Entropy of a three-state model with anisotropic exclusions on the square lattice

Each site of the infinite square lattice is in one of the states a, b, c. Neighbours along x may not form the pairs bb or cc, and neighbours along y may not form the pair cc, in either order. All allowed configurations have weight 1. Bound κ = lim Z^(1/N), where Z sums these weights on a rectangle of N sites with free boundaries. The entropy per site is ln κ.

Bounds are rounded outwards (lower ones down, upper ones up), and the gaps between them come from the printed numbers.

Let λₙ and μₙ be the growth factors of Z per row on an open strip and on a cylinder, with rows of n sites along y. Building Z column by column instead uses a matrix S that is symmetric, because the weights are mirror symmetric. Rayleigh's principle for S, with half of a strip as trial vector, gives κ^(n−m) ≥ λₙ/λₘ for odd m < n, and tr Sⁿ gives κⁿ ≤ μₙ for even n (Calkin–Wilf).

Each growth factor is the top eigenvalue of a transfer matrix T. Rows equivalent under spatial symmetry form one class. Entry (i, j) sums the weights of all rows of class j that can follow one of class i. Rows that are forbidden, or that nothing can follow, are left out.

Strip of 1, on a, b, c: T = [1 1 1; 1 0 1; 1 1 0] has the characteristic factor x² − 2x − 1, so λ₁ = 1 + √2 ≈ 2.4142.
Strip of 2, on aa, ab, ac, bb, bc: T = [1 2 2 1 2; 1 1 2 0 1; 1 2 1 1 1; 1 0 2 0 0; 1 1 1 0 1] maps (13, 9, 10, 6, 7) to (71, 49, 54, 33, 39), so 54/10 ≤ λ₂ ≤ 39/7. Numerically, λ₂ ≈ 5.4577. Closing it changes nothing, so μ₂ = λ₂.
Strip of 3, on aaa, aab, aac, aba, abb, abc, aca, acb, bab, bac, bbb, bbc, bcb, cac, cbc: T = [1 2 2 1 2 2 1 2 1 2 1 2 1 1 1; 1 1 2 1 1 2 1 1 0 1 0 1 0 1 1; 1 2 1 1 2 1 1 2 1 1 1 1 1 0 0; 1 2 2 0 0 0 1 2 1 2 0 0 1 1 0; 1 1 2 0 0 0 1 1 0 1 0 0 0 1 0; 1 2 1 0 0 0 1 2 1 1 0 0 1 0 0; 1 2 2 1 2 2 0 0 1 2 1 2 0 1 1; 1 1 2 1 1 2 0 0 0 1 0 1 0 1 1; 1 0 2 1 0 2 1 0 0 0 0 0 0 1 1; 1 1 1 1 1 1 1 1 0 1 0 1 0 0 0; 1 0 2 0 0 0 1 0 0 0 0 0 0 1 0; 1 1 1 0 0 0 1 1 0 1 0 0 0 0 0; 1 0 2 1 0 2 0 0 0 0 0 0 0 1 1; 1 2 0 1 2 0 1 2 1 0 1 0 1 0 0; 1 2 0 0 0 0 1 2 1 0 0 0 1 0 0] maps (57, 40, 43, 38, 26, 30, 46, 33, 28, 29, 18, 20, 24, 33, 24) to (710, 492, 531, 478, 324, 373, 574, 413, 344, 362, 222, 248, 298, 409, 301), so 344/28 ≤ λ₃ ≤ 478/38. Numerically, λ₃ ≈ 12.425.
Cylinder of 3, on aaa, aab, aac, abb, abc, bbb, bbc: T = [1 3 3 3 6 1 3; 1 2 3 1 4 0 1; 1 3 2 3 4 1 2; 1 1 3 0 2 0 0; 1 2 2 1 3 0 1; 1 0 3 0 0 0 0; 1 1 2 0 2 0 0] maps (58, 39, 46, 26, 32, 17, 22) to (666, 450, 534, 299, 372, 196, 253), so 666/58 ≤ μ₃ ≤ 372/32. Numerically, μ₃ ≈ 11.566.
Cylinder of 4, on aaaa, aaab, aaac, aabb, aabc, abab, abac, abbb, abbc, abcb, acac, acbc, bbbb, bbbc, bcbc: T = [1 4 4 4 8 2 4 4 8 4 2 4 1 4 2; 1 3 4 2 6 1 3 1 4 2 2 3 0 1 1; 1 4 3 4 6 2 3 4 6 3 1 2 1 3 1; 1 2 4 1 4 0 2 0 2 0 2 2 0 0 0; 1 3 3 2 5 1 2 1 3 2 1 2 0 1 1; 1 2 4 0 4 1 2 0 0 2 2 2 0 0 1; 1 3 3 2 4 1 3 1 4 1 1 1 0 1 0; 1 1 4 0 2 0 1 0 0 0 2 1 0 0 0; 1 2 3 1 3 0 2 0 2 0 1 1 0 0 0; 1 2 3 0 4 1 1 0 0 2 1 2 0 0 1; 1 4 2 4 4 2 2 4 4 2 1 2 1 2 1; 1 3 2 2 4 1 1 1 2 2 1 2 0 1 1; 1 0 4 0 0 0 0 0 0 0 2 0 0 0 0; 1 1 3 0 2 0 1 0 0 0 1 1 0 0 0; 1 2 2 0 4 1 0 0 0 2 1 2 0 0 1] maps (55, 37, 43, 25, 31, 26, 29, 17, 20, 22, 36, 26, 11, 14, 19) to (1488, 1011, 1171, 672, 826, 696, 777, 453, 536, 588, 961, 703, 299, 374, 516), so 826/31 ≤ μ₄ ≤ 1011/37. Numerically, μ₄ ≈ 26.940.

Each eigenvalue lies between a Rayleigh quotient and the largest ratio (Tv)ᵢ/vᵢ of a positive vector (Collatz–Wielandt), and what follows uses those enclosures unrounded, or the exact values. The table takes the best m, and gives the least gap so far in ln κ over the entropy, Δ ≈ 0.822 per site.
n | m | κ ≥ | κ ≤ | gap/Δ | time
2 | 1 | 2.2606 | 2.3362 | 4.0% | <0.01 s
3 | 1 | 2.2685 | – | 3.6% | <0.01 s
4 | 3 | 2.2748 | 2.2783 | 0.19% | <0.01 s
5 | 3 | 2.2749 | – | 0.18% | <0.01 s
6 | 5 | 2.27498 | 2.27528 | 0.016% | 0.01 s
7 | 5 | 2.27499 | – | 0.016% | <0.01 s
8 | 7 | 2.274991 | 2.275022 | 0.0017% | 0.07 s
9 | 7 | 2.274991 | – | 0.0017% | 0.06 s
10 | 9 | 2.2749916 | 2.2749952 | 0.00019% | 0.8 s
11 | 9 | 2.2749916 | – | 0.00019% | 0.6 s
12 | 11 | 2.27499166 | 2.27499211 | 2.4×10⁻⁵% | 8 s

Parity matters here: λ₃/λ₂ = 2.2766 exceeds κ and μ₃^(1/3) = 2.261 is below κ. The trial vector may also weight the states a, b, c along each side of the strip: (5, 5, 4) lifts √(λ₃/λ₁) from 2.268593 to 2.274903, and (5, 7, 4) lifts √(λ₅/λ₃) from 2.27491323 to 2.27499152. Strips and cylinders with rows along x give 2.27492 ≤ κ ≤ 2.27519 up to n = 8.

Altogether 0.82197638 ≤ ln κ ≤ 0.82197659. With activities exp(∓0.001) for state a, μ₁₂ gives κ ≤ 2.27375747 and κ ≤ 2.27622778. By convexity, with κ ≥ 2.27499166, its share ρ of the sites obeys 0.54265 ≤ ρ ≤ 0.54321.